Bottom of the lowest band, from local energies, in a face-centred cubic lattice with space group F4̄3m

A particle in the infinite continuum has H = −∇² + V, where

V = 15 C₁ + 8 C₂
C₁ = sin x sin y sin z
C₂ = cos 3x cos y cos z + cyclic

Lengths are in units of a/2π and energies of (2πħ/a)²/2m, for a cube of side a. Reciprocal vectors G = (h, j, l) have integer entries that are all even or all odd, and |G|² = h² + j² + l². Bound the least energy E₀, which is measured from V's mean. “+ cyclic” adds the two images, under x → y → z → x, of all the terms before it in its sum.

Bounds are rounded outwards (lower ones down, upper ones up). Percentages come from the printed numbers.

Term by term V ≥ −(15×1 + 8×3) = −39, and subdividing the cell proves V ≥ v = −24.1. To improve on E₀ ≥ −24.1, write H = (∇ + ∇S)†·(∇ + ∇S) + ε, with S real and periodic. Here ε = V + ∇²S − |∇S|² is the local energy of exp(−S). The first term is nonnegative and annihilates exp(−S), so min ε ≤ E₀ ≤ max ε (Barta).

Build S from C₁ and C₂. Each symmetrized wave C below has −∇²C = tC, so its coefficient in ∇Cᵢ·∇Cⱼ is that in CᵢCⱼ times (tᵢ + tⱼ − t)/2.

wave | t | size at most
C₁ | 3 | 1
C₂ | 11 | 3
C₃ = cos 2x + cos 2y + cos 2z | 4 | 3
C₄ = cos(2x + 2y) + cos(2x − 2y) + cyclic | 8 | 6
C₅ = cos 2x cos 2y cos 2z | 12 | 1
C₆ = sin 2x sin 2y sin 2z | 12 | 1
C₇ = cos 4x cos 2y + cos 4x cos 2z + cyclic | 20 | 6
C₈ = cos 4x cos 2y cos 2z + cyclic | 24 | 3
C₉ = sin 4x sin 2y sin 2z + cyclic | 24 | 3
C₁₀ = cos(4x + 4y) + cos(4x − 4y) + cyclic | 32 | 6
C₁₁ = cos 6x + cos 6y + cos 6z | 36 | 3
C₁₂ = cos 4x cos 4y cos 2z + cyclic | 36 | 3
C₁₃ = cos 6x cos 2y + cos 6x cos 2z + cyclic | 40 | 6
C₁₄ = cos 6x cos 2y cos 2z + cyclic | 44 | 3

C₁² = 1/8 − (1/8) C₃ + (1/16) C₄ − (1/8) C₅, so |∇C₁|² = 3/8 − (1/8) C₃ − (1/16) C₄ + (3/8) C₅
C₁C₂ = −(3/8) C₆ + (1/8) C₉, so ∇C₁·∇C₂ = −(3/8) C₆ − (5/8) C₉
C₂² = 3/8 + (1/4) C₃ + (3/16) C₄ + (3/4) C₅ + (1/4) C₇ + (1/2) C₈ + (1/8) C₁₀ + (1/8) C₁₁ + (1/4) C₁₂ + (1/8) C₁₃ + (1/8) C₁₄, so |∇C₂|² = 33/8 + (9/4) C₃ + (21/16) C₄ + (15/4) C₅ + (1/4) C₇ − (1/2) C₈ − (5/8) C₁₀ − (7/8) C₁₁ − (7/4) C₁₂ − (9/8) C₁₃ − (11/8) C₁₄

For S = s₁C₁ + s₂C₂, ε has mean −0.375 s₁² − 4.125 s₂², and its terms include C₁ times 15 − 3 s₁ and C₂ times 8 − 11 s₂.

The coefficients 5 and 8/11 would make ∇²S cancel V. Tuned for a term-by-term estimate, S = 1.5 C₁ + 0.35 C₂ gives
ε = −1.3490625 + 10.5 C₁ + 4.15 C₂ + 0.005625 C₃ − 0.02015625 C₄ − 1.303125 C₅ + 0.39375 C₆ − 0.030625 C₇ + 0.06125 C₈ + 0.65625 C₉ + 0.0765625 C₁₀ + 0.1071875 C₁₁ + 0.214375 C₁₂ + 0.1378125 C₁₃ + 0.1684375 C₁₄.
The waves add up to at most 29.878 in size, so E₀ ≥ −31.23, which is no better than v.

Tuned for the true minimum, S = 1.8 C₁ + 0.48 C₂ gives
ε = −2.1654 + 9.6 C₁ + 2.72 C₂ − 0.1134 C₃ − 0.0999 C₄ − 2.079 C₅ + 0.648 C₆ − 0.0576 C₇ + 0.1152 C₈ + 1.08 C₉ + 0.144 C₁₀ + 0.2016 C₁₁ + 0.4032 C₁₂ + 0.2592 C₁₃ + 0.3168 C₁₄.
At (π/2, π/2, 3π/2), ε ≈ −9.60, and subdivision proves −9.85 ≤ ε ≤ 9.7 everywhere.

Since min ε is concave in S, it can be maximized numerically, and then proved by subdivision. The listed waves join S in order of their terms' sizes in the last ε above. The shortfall is measured from the upper end of −7.894 ≤ E₀ ≤ −7.893, which Ritz's method and a Schur complement give in 784 fully symmetric functions (the ground state is positive, so it has that symmetry).

waves in S | rounded coefficients of C₁, C₂ | E₀ ≥ | relative shortfall | time
C₁ and C₂ | 1.7, 0.48 | −9.81 | 24% | 0.8 s
+ C₅, C₉ | 2.4, 0.53 | −9.02 | 14% | 0.7 s
+ C₁₂, C₁₃, C₁₄ | 2.6, 0.53 | −8.53 | 8.1% | 0.97 s
+ C₃, C₄, C₆, C₇, C₈, C₁₀, C₁₁ | 3.1, 0.53 | −8.14 | 3.1% | 1.1 s

The dual of the first row minimizes the energy over densities subject only to the uncertainty relation ⟨−∇²⟩ ≥ (9/4) ⟨C₁⟩²/⟨3/8 − (1/8) C₃ − (1/16) C₄ + (3/8) C₅⟩ and those for other mixtures of C₁ and C₂. These means are uncertified:

mean of | relaxed density | ground state
C₁ | −0.17 | −0.68
C₂ | −1.4 | −0.1
−∇² | 4.3 | 3.4

Second-order perturbation theory gives −15²×(1/8)/3 − 8²×(3/8)/11 ≈ −11.56, which is provably too low, by about 46% of |E₀|.